A renormalized lower bound for a spin-½ chain with XZ, ZX and X terms

Each site n ∈ ℤ has a spin ½, with Pauli matrices Xₙ, Yₙ, Zₙ, and

H = Σₙ [XₙZₙ₊₁ + ZₙXₙ₊₁ + 0.25 Xₙ].

Bound the ground-state energy per site, e, by consistent marginals that a matrix-product tensor compresses.

Bounds are rounded outwards (lower ones down, upper ones up). Gaps come from the printed numbers.

Take the matrix-product state with A(↑) = [[15, 3], [−3, −4]] and A(↓) = [[−6, 7], [−7, 1]]. On the entries 11, 12, 22 of a symmetric M, its transfer map M → ΣAMAᵀ is [[261, 6, 58], [−3, −124, −5], [58, 10, 17]], with leading eigenvalue 274.00. Contracting with the left and right fixed points [[0.816, 0.008], [0.008, 0.184]] and [[0.816, −0.008], [−0.008, 0.184]] (shown rounded) gives ⟨XₙZₙ₊₁⟩ = −0.6220, ⟨ZₙXₙ₊₁⟩ = −0.6220 and ⟨Xₙ⟩ = −0.5743, so e ≤ −1.3875. Bond dimension χ = 32 gives e ≤ −1.398244. The best product state found has −1.180518, which puts the correlation energy at about 0.217726. Gaps to −1.398244, in brackets below, are fractions of that.

Minimizing the energy over density matrices of a window whose left and right marginals agree gives e ≥ −2.016 on 2 sites (284%), −1.473 on 3 (34%), −1.465 on 4 (31%), −1.415 on 5 (7.7%), −1.412 on 6 (6.3%) and −1.4032 on 7 (2.3%), the last in 2 s.

Beyond six sites, keep only ω = (1⊗W⊗1)ρ(1⊗W⊗1)ᵀ, of side 4χ², where W sends the inner spins to the product of their matrices: ↑↑ → [[216, 33], [−33, 7]], ↑↓ → [[−111, 108], [46, −25]], ↓↑ → [[−111, −46], [−108, −25]], ↓↓ → [[−13, −35], [35, −48]], and so on. If R and L multiply in one more spin's matrix on the right and on the left, the next length's ω′ ⪰ 0 has tr_right ω′ = (1⊗R)ω(1⊗R)ᵀ and tr_left ω′ = (L⊗1)ω(L⊗1)ᵀ. The true state meets all these conditions whatever the tensor, so each entry below is a lower bound on e. A column ends when it stalls, closes the gap or grows costly.

sites | side of ρ | the tensor above | a χ = 3 tensor with energy −1.3972 | a χ = 4 tensor with energy −1.39813
8 | 256 | −1.4020 (1.7%), 0.1 s | −1.4020 (1.7%), 0.4 s | −1.4020 (1.7%), 2 s
12 | 4096 | −1.3996 (0.62%), 0.2 s | −1.39890 (0.30%), 1 s | −1.39870 (0.21%), 10 s
16 | 65536 | −1.3994 (0.53%), 0.3 s | −1.39864 (0.18%), 2 s | −1.398331 (0.040%), 18 s
24 | 2²⁴ | −1.3994 (0.53%), 0.5 s | −1.39861 (0.17%), 3 s | −1.398269 (0.011%), 35 s
32 | 2³² | not run | −1.39861 (0.17%), 5 s | not run

Compression leaves a gap of 0.000025 at best in this table, 198 times smaller than the 0.004956 of seven full sites. A random χ = 2 tensor gives −1.4005 (1.0%) on 12 sites. Altogether −1.398269 ≤ e ≤ −1.398244. The lower bound comes from the table's entry for 24 sites and χ = 4, and the upper from the state with χ = 32, by separate certificates that are not printed.

uncertified mean | optimum on 24 sites, χ = 4 | a trial state of large χ
XₙZₙ₊₁ | −0.6273 | −0.6273
ZₙXₙ₊₁ | −0.6273 | −0.6273
Xₙ | −0.5744 | −0.5747